3-state Potts model on the square lattice, with J₁, J₂ and J₄

The infinite square lattice consists of the integer points (x, y), with metric R² = x² + y². Each site has one of 3 colours s, and H = Σ J δ(sᵢ, sⱼ), counting each pair once, with couplings labelled by symmetry class.

class | R² | example | pairs per site
1 | 1 | (0,0) to (1,0) | 2
2 | 2 | (0,0) to (1,1) | 2
4 | 5 | (0,0) to (2,1) | 4

Bound the ground-state energy per site, E₀, for (J₁, J₂, J₄) = (−3, −2, 2), (5, 1, −1), (5, −3, −4), (1, 1, −1), (3, 3, 1) and (−8, −1, 8).

With spatial averages P = ⟨δ(sᵢ, sⱼ)⟩, the energy per site is E = 2J₁P₁ + 2J₂P₂ + 4J₄P₄. An inequality that holds in every state of a small cluster can be averaged over all the cluster's symmetry images. That makes it a linear constraint on these moments in any configuration, periodic or not. Below, a, b, c, … are the values on a cluster's sites, in order, and brackets give the classes of their pairs. Each step adds a constraint that the last optimum violates, and minimizes E again. The steps were picked from a wider search, with the final certificate known.

For (−3, −2, 2), E = −6P₁ − 4P₂ + 8P₄. Term by term, E ≥ −10 at the moments (P₁, P₂, P₄) = (1, 1, 0).
On the triangle a (0,0), b (1,0), c (2,1) [ab in class 1; bc in 2; ac in 4], weights 1, −1, 1 give ⟨Σ N²⟩ = 3 − 2P₁ − 2P₂ + 2P₄ ≥ 1, or L₁ = 1 − P₁ − P₂ + P₄ ≥ 0. Here N is the total weight of the sites of one colour, and 3 integers with a given sum have the least Σ N² when as equal as possible. It was −1 at the last optimum; now linear programming gives E ≥ −6 at (1, 0, 0).
On the right triangle a (0,0), b (1,0), c (0,1) [ab, ac in 1; bc in 2], weights −1, 1, 1 give ⟨Σ N²⟩ = 3 − 4P₁ + 2P₂ ≥ 1, or L₂ = 1 − 2P₁ + P₂ ≥ 0. It was −1; now E ≥ −16/3 at (2/3, 1/3, 0).
On a (−1,−1), b (0,0), c (1,0), d (0,1) [bc, bd in 1; ab, cd in 2; ac, ad in 4], weights 1, −1, 1, 1 give ⟨Σ N²⟩ = 4 − 4P₁ + 4P₄ ≥ 1+1, or L₃ = 1 − 2P₁ + 2P₄ ≥ 0. It was −1/3; now E ≥ −5 at (1/2, 1/2, 0).
On a (0,0), b (2,0), c (0,1), d (1,1), e (1,2), with [ab] for δ(a, b), add these lines, whose means follow the arrows:
  −([ac] + [cd]) − 2[de] → −4P₁
  −[ad] − 2[bd] → −3P₂
  2([ae] + [bc] + [be]) → 6P₄
Over 3⁵ states the least sum is −3, so L₄ = 3 − 4P₁ − 3P₂ + 6P₄ ≥ 0. It was −1/2; now E ≥ −9/2 at (3/4, 1/2, 1/4).
The certificate is E + 9/2 = L₁ + (1/2)L₃ + L₄, in which no term is negative. From above, a search of periodic cells suggests colour 1 where y ≡ 0, 1 mod 4; otherwise colour 2 (4-site cell). Per cell 6 of 8, 4 of 8 and 4 of 16 pairs are alike, which matches the optimum, so E₀ = −9/2.
Relative to the ordering energy (a uniformly random configuration’s energy minus this one’s), −2/3 + 9/2 = 23/6, the gap went 143%, 39%, 22%, 13%, 0, and dropping one constraint reopens it to 4.3% (L₁) or 13% (L₄). Dropping just L₃ costs nothing. For general couplings the multipliers are −3J₁ − 2J₂ − 6J₄ on L₁, (2J₂ − 3J₁ − 2J₄)/2 on L₃ and J₁ + 2J₄ on L₄. Varying J₄ alone, the proof holds for 3/2 ≤ J₄ ≤ 13/6.

For (5, 1, −1), E = 10P₁ + 2P₂ − 4P₄. With L₁ to L₄, E ≥ −4 at (0, 0, 1).
On (0,0), (2,1), (1,2) [bc in 2; ab, ac in 4], weights −1, 1, 1 give ⟨Σ N²⟩ = 3 + 2P₂ − 4P₄ ≥ 1, or L₅ = 1 + P₂ − 2P₄ ≥ 0. It was −1; now E ≥ −2 at (0, 0, 1/2).
On the square a (0,0), b (1,0), c (0,1), d (1,1) [ab, ac, bd, cd in 1; ad, bc in 2], unit weights give ⟨Σ N²⟩ = 4 + 8P₁ + 4P₂ ≥ 4+1+1, or L₆ = −1 + 4P₁ + 2P₂ ≥ 0. It was −1, but (0, 1/2, 3/4) still reaches −2.
On the sites of L₃, weights −1, 1, 1, 1 give ⟨Σ N²⟩ = 4 + 4P₁ − 4P₄ ≥ 1+1, or L₇ = 1 + 2P₁ − 2P₄ ≥ 0. It was −1/2; now E ≥ −1 at (0, 1/2, 1/2).
The certificate is E + 1 = L₆ + 2L₇ + 2P₁. Take colour 1 where x − y ≡ 0 mod 3; colour 2 for 2; otherwise colour 3 (3-site cell). Per cell 0 of 6, 3 of 6 and 6 of 12 pairs are alike, which matches the optimum, so E₀ = −1.
Relative to the ordering energy, 8/3 + 1 = 11/3, the gap went 82%, 27%, 27%, 0, and dropping one constraint reopens it to 27% (L₆) or 27% (L₇). As P₄ = 1/2 − (1/2)L₇ + P₁, any configuration within ε of E₀ has 1/2 − (1/4)ε ≤ P₄ ≤ 1/2 + (1/2)ε.

For (5, −3, −4), E = 10P₁ − 6P₂ − 16P₄. With L₁ to L₇, E ≥ −17 at (1/2, 1, 1).
On the sites of L₁, weights 1, 1, −1 give ⟨Σ N²⟩ = 3 + 2P₁ − 2P₂ − 2P₄ ≥ 1, or L₈ = 1 + P₁ − P₂ − P₄ ≥ 0. It was −1/2; now E ≥ −25/2 at (1/4, 1/2, 3/4).
The certificate is E + 25/2 = 3L₅ + (1/2)L₇ + 9L₈. Take colour 1 where 2x + y ≡ 0, 1 mod 4; otherwise colour 2 (4-site cell). Per cell 2 of 8, 4 of 8 and 12 of 16 pairs are alike, which matches the optimum, so E₀ = −25/2.
Relative to the ordering energy, −4 + 25/2 = 17/2, the gap went 53%, 0, and dropping one constraint reopens it to 18% (L₅), 1.5% (L₇) or 53% (L₈). The simpler choice of colour 1 everywhere has moments (1, 1, 1), so the certificate's nonzero term is L₇ = 1, and it lies (1/2)·1 = 1/2 above the lower bound.

For (1, 1, −1), E = 2P₁ + 2P₂ − 4P₄. With L₁ to L₈, E ≥ −7/4 at (1/8, 1/4, 5/8).
The certificate is E + 7/4 = (3/2)L₅ + (1/4)L₆ + (1/2)L₇. Take colour 1 where 2x + y ≡ 0 mod 4; colour 2 for 1; otherwise colour 3 (4-site cell). Per cell 1 of 8, 2 of 8 and 10 of 16 pairs are alike, which matches the optimum, so E₀ = −7/4.
Relative to the ordering energy, 7/4, dropping one constraint reopens the gap to 71% (L₅), 14% (L₆) or 7.1% (L₇). For general couplings the multipliers are (2J₂ − J₁ − 2J₄)/2 on L₅, (J₁ + 2J₂ + 2J₄)/4 on L₆ and (J₁ − 2J₂ − 2J₄)/2 on L₇. Varying J₂ alone, the proof holds for 1/2 ≤ J₂ ≤ 3/2. Below 1/2 the structure is beaten by colour 1 where 2x + y ≡ 0, 1 mod 4; otherwise colour 2 (4-site cell), with moments (1/4, 1/2, 3/4).

For (3, 3, 1), E = 6P₁ + 6P₂ + 4P₄. With L₁ to L₈, E ≥ 3/2 at (1/4, 0, 0).
On the sites of L₃, unit weights give ⟨Σ N²⟩ = 4 + 4P₁ + 4P₂ + 4P₄ ≥ 4+1+1, or L₉ = −1 + 2P₁ + 2P₂ + 2P₄ ≥ 0. It was −1/2; now E ≥ 5/2 at (1/4, 0, 1/4).
The certificate is E − 5/2 = (1/2)L₆ + 2L₉ + P₂. Take colour 1 at (0,0); colour 2 at (0,1); otherwise colour 3, with periods (2,0), (0,2) (4-site 2×2 cell). Per cell 2 of 8, 0 of 8 and 4 of 16 pairs are alike, which matches the optimum, so E₀ = 5/2.
Relative to the ordering energy, 16/3 − 5/2 = 17/6, the gap went 35%, 0, and dropping one constraint reopens it to 18% (L₆) or 35% (L₉). In this structure (1,0) and its periodic copies can each change at no cost, and no two share a term, so the residual entropy is at least (1/4) ln 2 per site.

For (−8, −1, 8), E = −16P₁ − 2P₂ + 32P₄. With L₁ to L₉, E ≥ −26/3 at (1/2, 1/3, 0).
On a (0,−1), b (1,−1), c (−1,0), d (0,0), e (1,0), f (2,0), g (−1,1), k (0,1), l (1,1), m (2,1), o (0,2), p (1,2), add:
  −2([de] + [dk] + [el] + [kl]) − 3([ad] + [be] + [cd] + [ef] + [gk] + [ko] + [lm] + [lp]) → −32P₁
  [ac] + [bf] + [go] + [mp] − 4([dl] + [ek]) → −4P₂
  3([af] + [ag] + [al] + [bc] + [bk] + [bm] + [cl] + [co] + [dm] + [dp] + [eg] + [eo] + [fk] + [fp] + [gp] + [mo]) → 48P₄
Over 3¹² states the least sum is −16, so L₁₀ = 4 − 8P₁ − P₂ + 12P₄ ≥ 0. It was −1/3; now E ≥ −8 at (1/2, 0, 0).
The certificate is E + 8 = 2L₁₀ + 8P₄. Take colour 1 where y ≡ 0 mod 3; colour 2 for 2; otherwise colour 3 (3-site cell). Per cell 3 of 6, 0 of 6 and 0 of 12 pairs are alike, which matches the optimum, so E₀ = −8.
Relative to the ordering energy, 14/3 + 8 = 38/3, the gap went 5.3%, 0, and dropping one constraint reopens it to 5.3% (L₁₀). The simpler choice of colour 1 where x + y ≡ 0 mod 2; otherwise colour 2 (2-site √2×√2 cell) has moments (0, 1, 0), so the certificate's nonzero term is L₁₀ = 3, and it lies 2·3 = 6 above the lower bound.

The searches whose results were kept took 0.6 s.